Quantum bond vibrations in a C₁₉H₁₅⁻ skeleton with one five-membered ring and two six-membered rings

In a Su–Schrieffer–Heeger model without Coulomb terms, 20 π electrons in all, each of spin ½, move on 19 carbon atoms, bonded along 1–2–3–4–5–6–7–8–9–10–11–12–13–14–15–16–17–18–19–15, 5–14, 8–13. The one-electron matrix h has −t on each of the 21 bonds, and each t is the coordinate of its own untruncated oscillator, with the potential (t − 1)²/κ and the quantum ω. In units of an unstrained bond's hopping, κ = 0.6 and ω = 0.2. Enclose the ground energy E, counted from the free oscillators' zero-point energy.

Bounds are rounded outwards (lower ones down, upper ones up), and both terms of a bond's energy are rounded so as to lower it. The tables' gaps come from the printed numbers.

At t = 1, det(x + h) = (x² + x − 1)(x¹⁷ − x¹⁶ − 19x¹⁵ + 18x¹⁴ + 145x¹³ − 129x¹² − 577x¹¹ + 478x¹⁰ + 1296x⁹ − 990x⁸ − 1657x⁷ + 1151x⁶ + 1151x⁵ − 710x⁴ − 384x³ + 200x² + 46x − 18). The occupied Hückel levels are −2.462, −2.061, −1.867, −1.525, −1.363, −1.116, −0.842, −0.637, −0.618, −0.279, which before rounding give −25.542. A Lewis structure that doubles 2–3, 4–5, 6–7, 8–13, 9–10, 11–12, 14–15, 16–17, 18–19, at t = 1.6, gives E ≤ −9·2.6 = −23.4.

At any geometry the electrons' energy is at least −tr|X| + μ, with X = h − μ, and tr|X| ≤ tr(A + XA⁻¹X)/2 for every matrix A > 0. That is quadratic in the t's, so H lies above a set of softened harmonic oscillators. For μ = 0 and a diagonal A, each atom adds −A/2. A bond gains −ct², with c the mean of 1/A on its two atoms, and its ground energy is −c/(1 − κc) + (ω/2)(√(1 − κc) − 1).
A = 2.1, as in McClelland's bound, gives E ≥ −19·1.05 − 21(0.6667 + 0.0155) = −34.2762. Better, take A = 1.5 on the one atom with one bond, 2 on the 13 atoms with two bonds and 2.4 on the five atoms with three bonds:
one bond of type 1–2: c = 7/12, 1 − κc = 13/20, energy −0.8975 − 0.0194
nine bonds of type 2–2: c = 1/2, 1 − κc = 7/10, energy −0.7143 − 0.0164
seven bonds of type 2–3: c = 11/24, 1 − κc = 29/40, energy −0.6322 − 0.0149
four bonds of type 3–3: c = 5/12, 1 − κc = 3/4, energy −0.5556 − 0.0134
So E ≥ −(1·1.5 + 13·2 + 5·2.4)/2 − 1·0.9169 − 9·0.7307 − 7·0.6471 − 4·0.569 = −34.0489.

From above, relaxing the bonds to t = 1 + κp, with p the bond order, moves the levels to −3.29, −2.82, −2.55, −2.14, −1.86, −1.51, −1.17, −0.96, −0.88, −0.45, at an elastic cost of 4.874. From the unrounded levels, that determinant gives E ≤ −30.383, and mixing in states with one phonon and one electron–hole pair gives E ≤ −30.492 (40 ms). The unrounded levels' HOMO–LUMO gap goes from 0.733 to 1.186. The tables give upper minus lower bound relative to the upper bound's gain over Hückel, here 4.950. The choice A = |X|, with μ at the Fermi level, makes the inequality exact at one geometry. At the relaxed one its diagonal is 1.41, 1.91, 1.77, 1.77, 2.09, 1.81, 1.79, 2.13, 1.80, 1.85, 1.85, 1.80, 2.12, 2.01, 2.09, 1.77, 1.82, 1.82, 1.77. The first two rows are worked above, and each later bound is a separate certificate with a full matrix A.
A | E ≥ | gap
a number | −34.2762 | 76%
by number of bonds | −34.0489 | 72%
|X| with every t ≈ 1.36 | −31.095 | 12%
|X| at the relaxed geometry | −30.877 | 7.8%
optimized (0.2 s) | −30.866 | 7.6%

At the relaxed geometry the comparison potential touches the true one and is convex, so for classical nuclei that geometry is the global minimum (to 10⁻⁶ in energy). The optimized A leaves frequencies of 0.66 to 0.86 times ω. Against the determinant it loses 0.483, 2.1% of that in the potential's minimum and 97.9% in zero-point energy, while the phonon admixture gains 0.109. Uncertified:
bonds | Hückel p | relaxed t | mean t in the lower bound
1–2 | 0.87 | 1.55 | 1.53
2–3 | 0.48 | 1.24 | 1.25
3–4 | 0.79 | 1.51 | 1.49
4–5 | 0.46 | 1.24 | 1.25
5–6 | 0.55 | 1.32 | 1.32
5–14 | 0.58 | 1.38 | 1.36
6–7 | 0.74 | 1.45 | 1.44
7–8 | 0.53 | 1.31 | 1.31
8–9 | 0.56 | 1.33 | 1.33
8–13 | 0.52 | 1.32 | 1.32
9–10 | 0.72 | 1.44 | 1.43
10–11 | 0.61 | 1.35 | 1.35
11–12 | 0.71 | 1.44 | 1.43
12–13 | 0.57 | 1.33 | 1.33
13–14 | 0.51 | 1.30 | 1.30
14–15 | 0.43 | 1.24 | 1.24
15–16, 15–19 | 0.58 | 1.35 | 1.34
16–17, 18–19 | 0.68 | 1.41 | 1.40
17–18 | 0.62 | 1.37 | 1.36

one change | range of relaxed t | E ≥, relaxed A | E ≥, optimized A | E ≤ | gap
ω = 0.03 | as above | −30.458 | −30.458 | −30.401 | 1.2%
ω = 0.3 | as above | −31.124 | −31.099 | −30.539 | 11%
ω = 0.5 | as above | −31.617 | −31.554 | −30.623 | 18%
ω = 1 | as above | −32.850 | −32.630 | −30.791 | 35%
κ = 0.1 | 1.04 to 1.09 | −26.443 | −26.443 | −26.367 | 9.2%
κ = 0.2 | 1.08 to 1.18 | −27.339 | −27.336 | −27.193 | 8.7%
κ = 0.3 | 1.12 to 1.27 | −28.229 | −28.225 | −28.018 | 8.4%
κ = 1.2 | 1.40 to 2.13 | −36.119 | −36.093 | −35.456 | 6.4%
κ = 1.5 | 1.46 to 2.43 | −38.730 | −38.696 | −37.950 | 6.0%